Order of two Bloch levels at M in a simple cubic lattice with space group Pn3̄m

A particle in the infinite continuum has H = −∇² + V, with

V = −0.4 C₁ + 1.5 C₂
C₁ = cos(x + y) − cos(x − y) + cyclic
C₂ = cos x cos y cos z

Lengths are in units of a/2π and energies of (2πħ/a)²/2m, for a cube of side a. Reciprocal vectors G = (h, j, l) have integer entries, and |G|² = h² + j² + l².

At Bloch vector k = (1/2, 1/2, 0), sector A is even under (x, y, z) → (y, x, z), and odd under (−y + π, −x + π, z) and (x + π, y + π, −z). Sector B is even under (−y + π, −x + π, z), and odd under (y, −x + π, −z + π). Bound their lowest levels, E_A and E_B, and Δ = E_B − E_A. “+ cyclic” adds the two images, under x → y → z → x, of all the terms before it in its sum.

Bounds are rounded outwards (lower ones down, upper ones up), and each term in a sum's upper bound is rounded up. Percentages and bounds on Δ come from the printed numbers.

Term by term V ≥ −(0.4×6 + 1.5×1) = −3.9, and subdividing the cell proves V ≥ v = −1.51.

Sector A has symmetrized waves of kinetic energy 0.5, 1.5, 2.5, …, of which seven are needed.

function | kinetic energy t | mean square
f₁ = cos(x/2 + y/2) | 0.5 | 1/2
f₂ = cos(x/2 + y/2) cos z | 1.5 | 1/4
f₃ = cos(3x/2 − y/2) + cos(x/2 − 3y/2) | 2.5 | 1
f₄ = sin(3x/2 + y/2) sin z + sin(x/2 + 3y/2) sin z | 3.5 | 1/2
f₅ = cos(3x/2 − y/2) cos z + cos(x/2 − 3y/2) cos z | 3.5 | 1/2
f₆ = cos(3x/2 + 3y/2) | 4.5 | 1/2
f₇ = cos(3x/2 + 3y/2) cos z | 5.5 | 1/4

C₁f₁ = (1/2) f₁ − (1/2) f₃ − f₄ + (1/2) f₆
C₂f₁ = (1/4) f₂ + (1/4) f₅ + (1/4) f₇
Vf₁ = −0.2 f₁ + 0.375 f₂ + 0.2 f₃ + 0.4 f₄ + 0.375 f₅ − 0.2 f₆ + 0.375 f₇

So f₁ has energy θ = 0.5 − 0.2 = 0.3, and squared couplings (after normalization) w₂ = 0.375²/2 = 0.0703125, w₃ = 0.2²×2 = 0.08, w₄ = 0.4² = 0.16, w₅ = 0.375² = 0.140625, w₆ = 0.2² = 0.04 and w₇ = 0.375²/2 = 0.0703125. Orthogonal to f₁, H ≥ t + v ≥ 1.5 − 1.51 = −0.01. By the Schur complement, any E below −0.01 with Σ w/(t + v − E) ≤ θ − E is a lower bound. At E = −0.24 the sum is 0.0703125/0.23 + 0.08/1.23 + 0.300625/2.23 + 0.04/3.23 + 0.0703125/4.23 ≤ 0.306 + 0.066 + 0.135 + 0.013 + 0.017 = 0.537, and θ − E = 0.54, so E_A ≥ −0.24. Temple's inequality gives nothing from f₁, since −0.01, the bound on the sector's second level, doesn't exceed θ. V averages −0.2 in f₂, so f₁ + u f₂ has energy (0.3 + 0.375 u + 0.65 u²)/(1 + 0.5 u²), and u = −0.35 gives E_A ≤ 0.24.

Sector B starts at t = 0.5, 1.5, 1.5, …, of which eight are needed.

function | t | mean square
g₁ = sin(x/2 + y/2) − cos(x/2 − y/2) | 0.5 | 1
g₂ = sin(x/2 + y/2) sin z − cos(x/2 − y/2) sin z | 1.5 | 1/2
g₃ = sin(x/2 + y/2) cos z + cos(x/2 − y/2) cos z | 1.5 | 1/2
g₄ = cos(3x/2 + y/2) + sin(3x/2 − y/2) + cos(x/2 + 3y/2) − sin(x/2 − 3y/2) | 2.5 | 2
g₅ = [cos(3x/2 + y/2) − sin(3x/2 − y/2) + cos(x/2 + 3y/2) + sin(x/2 − 3y/2)] cos z | 3.5 | 1
g₆ = [cos(3x/2 + y/2) + sin(3x/2 − y/2) + cos(x/2 + 3y/2) − sin(x/2 − 3y/2)] sin z | 3.5 | 1
g₇ = sin(3x/2 + 3y/2) + cos(3x/2 − 3y/2) | 4.5 | 1
g₈ = sin(3x/2 + 3y/2) cos z − cos(3x/2 − 3y/2) cos z | 5.5 | 1/2

C₁g₁ = −(1/2) g₁ + 2 g₂ − (1/2) g₄ + g₆ + (1/2) g₇
C₂g₁ = −(1/4) g₃ − (1/4) g₅ + (1/4) g₈
Vg₁ = 0.2 g₁ − 0.8 g₂ − 0.375 g₃ + 0.2 g₄ − 0.375 g₅ − 0.4 g₆ − 0.2 g₇ + 0.375 g₈

Here θ = 0.5 + 0.2 = 0.7, and w₂ = 0.8²/2 = 0.32, w₃ = 0.375²/2 = 0.0703125, w₄ = 0.2²×2 = 0.08, w₅ = 0.375² = 0.140625, w₆ = 0.4² = 0.16, w₇ = 0.2² = 0.04 and w₈ = 0.375²/2 = 0.0703125. E must stay below 1.5 − 1.51 = −0.01. At E = −0.44 the sum is 0.3903125/0.43 + 0.08/1.43 + 0.300625/2.43 + 0.04/3.43 + 0.0703125/4.43 ≤ 0.908 + 0.056 + 0.124 + 0.012 + 0.016 = 1.116, and θ − E = 1.14, so E_B ≥ −0.44. Temple fails, as −0.01 ≤ θ. V averages 0.2 in g₂, so g₁ + u g₂ has energy (0.7 − 0.8 u + 0.85 u²)/(1 + 0.5 u²), and u = 0.64 gives E_B ≤ 0.45.

So far −0.68 ≤ Δ ≤ 0.69, which leaves the order open. Now let P project on a sector's n functions of least kinetic energy, listed above or not. Ritz's upper bound ignores the rest. Schur's lower bound keeps the couplings to them, but lowers V to −1.51 among them. Aronszajn's lowers W = V + 1.51 ≥ 0 to WP(PWP)⁻¹PW, and also bounds the second level, which Temple's inequality needs.

sector | n | Ritz (upper) | Schur | Aronszajn | Temple | (upper − best lower)/splitting | time
A | 1 | 0.30 | −0.24 | −0.16 | no bound | 270% | 4 ms
A | 3 | 0.22 | 0.05 | 0.07 | −0.23 | 88% | 3 ms
A | 7 | 0.143 | 0.114 | 0.116 | 0.025 | 16% | 4 ms
A | 18 | 0.12319 | 0.12250 | 0.12252 | 0.11654 | 0.39% | 5 ms
A | 41 | 0.1226001 | 0.1225976 | 0.1225976 | 0.1225547 | 0.0015% | 7 ms
B | 1 | 0.70 | −0.44 | −0.23 | no bound | 545% | 5 ms
B | 3 | 0.40 | 0.17 | 0.22 | −0.47 | 105% | 5 ms
B | 9 | 0.313 | 0.286 | 0.287 | 0.196 | 15% | 5 ms
B | 23 | 0.29382 | 0.29315 | 0.29317 | 0.28751 | 0.38% | 6 ms
B | 55 | 0.2932495 | 0.2932474 | 0.2932475 | 0.2932105 | 0.0012% | 9 ms

Hence 0.1706474 ≤ Δ ≤ 0.1706519, and A is lower. Among all the levels at this k (uncertified), E_A is shared by bands 1 and 2 and E_B is shared by bands 3 and 4.

First-order perturbation theory gives Δ = 0.4. Second order gives 0.3 − 0.0703125/1 − 0.08/2 − 0.300625/3 − 0.04/4 − 0.0703125/5 ≈ 0.065 for A, which is provably too low, by about 34% of |Δ|. For B it gives 0.7 − 0.3903125/1 − 0.08/2 − 0.300625/3 − 0.04/4 − 0.0703125/5 ≈ 0.145, which is provably too low, by about 87% of |Δ|.

Against E_B ≈ 0.29325, at n = 9 the Ritz value, 0.31238, is 0.01913 too high and the Schur bound, 0.28637, is 0.00688 too low. The omitted part of the state has mean kinetic energy 6.2 and mean potential −0.04 (uncertified), where the bound assumes −1.51. Giving every omitted function the least of their kinetic energies, 5.5, makes the Schur bound 0.28076, which multiplies its error by 1.8. Using the floor −3.9 instead makes the Schur bound 0.25129, which multiplies its error by 6.1.